Rydberg blockade on a 6×3 array, at detuning Δ = 2

18 atoms sit on a square grid of spacing 1:
  1  2  3
  4  5  6
  7  8  9
 10 11 12
 13 14 15
 16 17 18
A radius of 1.6 blockades 47 pairs. No such pair may be doubly excited. In units of half the Rabi frequency, H = −Σ σˣᵢ − Δk on the allowed configurations, where k counts excited atoms and Δ = 2. Bound the lowest energy E₀.

Bounds, including those on Hψ/ψ, ⟨k⟩ and the cliques' levels, are rounded outwards (lower ones down, upper ones up). Widths come from the printed bounds.

Keeping the blockade only inside the cliques {1,2,4,5}, {3,6}, {7,10}, {8,9,11,12}, {13,16}, {14,15,17,18} enlarges the space, which can only lower the energy. Each clique is then a superatom whose drive grows as √size, with lowest level −(2 + √(4 + 4×4))/2 > −3.237 and −(2 + √(4 + 4×2))/2 > −2.733, so E₀ ≥ −3×3.237 − 3×2.733 = −17.91.

Off-diagonal elements are ≤ 0, so E₀ ≥ min Hψ/ψ for any ψ > 0 (Barta). The N(k) configurations with k excitations leave at most F(k) atoms free to be excited. Take ψ = 1ᵏ. Then Hψ/ψ (last column) is lowest for an excited set that leaves the most free:
k | N | such a set | its free atoms | F | −k − 2k − F ≥
0 | 1 | {} | {1…18} | 18 | −18
1 | 18 | {1} | {3,6…18} | 14 | −17
2 | 106 | {1,3} | {7…18} | 12 | −18
3 | 248 | {1,3,7} | {9,12…18} | 8 | −17
4 | 250 | {1,3,7,9} | {13…18} | 6 | −18
5 | 108 | {1,3,7,9,13} | {15,18} | 2 | −17
6 | 16 | {1,3,7,9,13,15} | {} | 0 | −18
So this ψ gives E₀ ≥ −18.00. From above, ψ = 1.9ᵏ weights the rows by N×3.61ᵏ ≈ 1, 65.0, 1381, 11,667, 42,459, 66,216, 35,413. The unrounded weights give ⟨k⟩ ≥ 4.778, so E₀ ≤ −(2 + 2/1.9)⟨k⟩ ≤ −14.58.

Now let ψ be any function of k. Barta gives E₀ ≥ −17.49 if every ratio r(k) = ψ(k+1)/ψ(k) has F(k)r(k) ≤ 17.49 − 2k − k/r(k−1). Rounding each down:
  r(0) = 17.49/18 → 0.971
  r(1) = (17.49 − 2 − 1/0.971)/14 → 1.032
  r(2) = (17.49 − 4 − 2/1.032)/12 → 0.962
  r(3) = (17.49 − 6 − 3/0.962)/8 → 1.046
  r(4) = (17.49 − 8 − 4/1.046)/6 → 0.944
  r(5) = (17.49 − 10 − 5/0.944)/2 → 1.096
and finally 17.49 − 12 − 6/1.096 ≈ 0.016 ≥ 0. This is a tridiagonal eigenproblem with squared off-diagonals (k+1)F(k) = 18, 28, 36, 32, 30, 12. Rayleigh's upper bound replaces F(k) by its mean (k+1)N(k+1)/N(k), giving 18, 2²×106/18 ≈ 23.6, 3²×248/106 ≈ 21.1, 4²×250/248 ≈ 16.1, 5²×108/250 ≈ 10.8, 6²×16/108 ≈ 5.33.

Or each excited atom brings its own factor:
atoms | neighbours | factor | true occupation ≈
1, 3, 16, 18 | 1: {2,4,5} | 1.26 | 0.68
2, 17 | 2: {1,3,4,5,6} | 0.28 | 0.004
4, 6, 13, 15 | 4: {1,2,5,7,8} | 1.26 | 0.12
7, 9, 10, 12 | 7: {4,5,8,10,11} | 1.26 | 0.39
5, 14 | 5: {1,2,3,4,6,7,8,9} | 0.28 | 0.001
8, 11 | 8: {4,5,6,7,9,10,11,12} | 0.28 | 0.004
Of the 747 configurations, none is worse than the first of these three:
  none excited, all free: −12×1.26 − 6×0.28 ≥ −16.800
  {1,3} excited, {7…18} free: −4 − 2/1.26 − 8×1.26 − 4×0.28 ≥ −16.788
  {1,3,7,9} excited, {13…18} free: −8 − 4/1.26 − 4×1.26 − 2×0.28 ≥ −16.775
So E₀ ≥ −16.800, against −18.00 with one factor.

Barta's and Rayleigh's bounds, each optimized separately, with parameters counted after symmetry and widths relative to the 3.6595 that driving provably gains below −12:
  ψ(k), from the two tridiagonal eigenvalues (6 parameters): [−17.4859, −14.6610], 77%
  a factor per excited atom (6 parameters): [−16.7690, −15.5658], 33%
  × a function of k (11 parameters): [−16.5038, −15.5710], 25%
  × a factor per free atom (16 parameters, 0.1 s): [−15.9168, −15.6477], 7.4%
  × pair factors at distance 2 in the blockade graph (29 parameters, 0.2 s): [−15.8476, −15.6500], 5.4%
  eigenvector (all 747 configurations): [−15.6596, −15.6595]

Elsewhere ψ(k) gives [−3.79, −3.49] at Δ = −4, [−10.10, −7.96] at Δ = 0 and [−120.61, −120.26] at Δ = 20. For large Δ the ends approach −6Δ − 12/Δ and −6Δ − 5.33/Δ.